Free energy of the three-level solid-on-solid model on the triangular lattice

The infinite triangular lattice has a site at each integer (x,y). Bonds join sites that differ by (1,0), (0,1) or (1,−1). Each site has a height h = 0 to 2, with steps gᵢⱼ = |hᵢ − hⱼ|, and eᵢ is 1 at either wall (h = 0 or 2) and 0 between them. The Boltzmann weight has a factor (3/5)^gᵢⱼ for each bond and (4/3)^eᵢ for each site. Z sums these weights on a box of N sites with free boundaries. Bound p = lim (ln Z)/N, which is −βf per site.

Bounds are rounded outwards (lower ones down, upper ones up). Gaps and percentages come from the printed numbers.

Give the states 0, 1, 2 independent probabilities (254/267, 4/89, 1/267) on every site. By Gibbs–Bogoliubov, p is at least any state's entropy plus its mean log weight, here 0.2078 + 0.3003 ln(3/5) + (85/89) ln(4/3), so p ≥ 0.3291.

Order the sites by y, then x, and write the weight as a product of one factor W per site, which depends on that site and on a few earlier ones, its shield. Summing over the last site turns its W into a number R(shield), and so on backwards, so each site multiplies Z by between min R and max R. Moving a positive factor from some sites in one W to their translates in another leaves p unchanged, and can make R more even. Site 0 is the origin, and its shield is the first k of 1, 2, … = (−1,0), (1,−1), (0,−1), (2,−1), (3,−1), (−2,0), (4,−1), (−3,0). Shield states are listed up to reflecting the heights.

With nothing moved, only the sites that interact with site 0 matter.
W = (3/5)^(g₀₁ + g₀₂ + g₀₃) · (4/3)^e₀, so R(000) = 1.3333 + 0.2160 + 0.0622 ≈ 1.612, R(001) = R(010) = R(100) = 0.800 + 0.360 + 0.104 = 1.264, R(002) = R(020) = R(022) = 0.4800 + 0.2160 + 0.1728 = 0.8688, R(011) = R(101) = R(110) = 0.480 + 0.600 + 0.173 = 1.253, R(012) = R(021) = R(102) = 2×0.2880 + 0.3600 = 0.9360, R(111) = 2×0.288 + 1 = 1.576.
Hence, rounding outwards, 0.8688 ≤ e^p ≤ 1.612, and −0.141 ≤ p ≤ 0.478.

At k = 3, move factors from 1 to 0; 2 to 0; 3 to 0; 1,3 to 0,2 and 2,3 to 0,1.
W = (3/5)^(g₀₁ + g₀₂ + g₀₃) · (4/3)^e₀ · (5/7)^(2e₀ − e₁ − e₂) · (5/6)^(e₀ − e₃) · (6/7)^(g₀₁ + g₀₂ − g₁₃ − g₂₃), so R(000) = 1.740, R(001) = 1.676, R(002) = 0.8893 + 0.6915 + 0.1728 ≈ 1.754, R(010) = R(100) = 1.231, R(011) = R(101) = 1.201, R(012) = R(102) = 1.309, R(020) = R(022) = 0.480 + 0.508 + 0.173 = 1.161, R(021) = 1.186, R(110) = 1.313, R(111) = 1.180.
Hence, rounding outwards, 1.160 ≤ e^p ≤ 1.754, and 0.148 ≤ p ≤ 0.562.

Next, arbitrary moved factors are optimized for each side separately, the lower one by a local search. The upper bound is then the Markov entropy decomposition, which replaces the entropy per site by that of a site given its shield. Gaps are relative to Δ = p + 0.0718, the gain over uniformly random states, which is 0.409 at the midpoint of the best bounds.
k | shield states | p ≥ | p ≤ | gap/Δ | time
3 | 14 | 0.335 | 0.407 | 18% | 0.2 s
4 | 41 | 0.335 | 0.357 | 5.4% | 0.3 s
5 | 122 | 0.335 | 0.352 | 4.2% | 0.4 s
6 | 365 | 0.3355 | 0.3433 | 1.9% | 0.7 s
7 | 1,094 | 0.3355 | 0.3409 | 1.3% | 3 s
8 | 3,281 | 0.3355 | 0.3394 | 0.95% | 26 s

Adding (2,−1) at k = 4 divides the gap by 3.3, while adding (3,−1) at k = 5 removes 23% of it. The table's best lower bound uses factors that break the symmetry as the product state does. The symmetric ones found give only 0.220. The Bethe approximation, 0.3348, lies 0.17% of Δ below the best lower bound. At k = 6, the upper bound is 0.478 with nothing moved, 0.4714 with one-site factors, 0.3478 with pairs, 0.3438 with triples and 0.3433 with four-site factors, as with all factors.

The local distribution that attains the k = 8 upper bound has, uncertified, ⟨gᵢⱼ⟩ = 0.143 and ⟨eᵢ⟩ = 0.915, against 0.100 and 0.955 in the product state. With the weight (4/3)^(eᵢ) changed to w^(eᵢ), the bounds on p are these.
w | product state ≥ | k = 6 ≥ | k = 6 ≤
11/10 | 0.146 | 0.160 | 0.189
6/5 | 0.228 | 0.237 | 0.253
5/4 | 0.267 | 0.276 | 0.287
4/3 | 0.329 | 0.3355 | 0.3433
3/2 | 0.442 | 0.4470 | 0.4514
5/3 | 0.543 | 0.5473 | 0.5505
5/2 | 0.938 | 0.9398 | 0.9412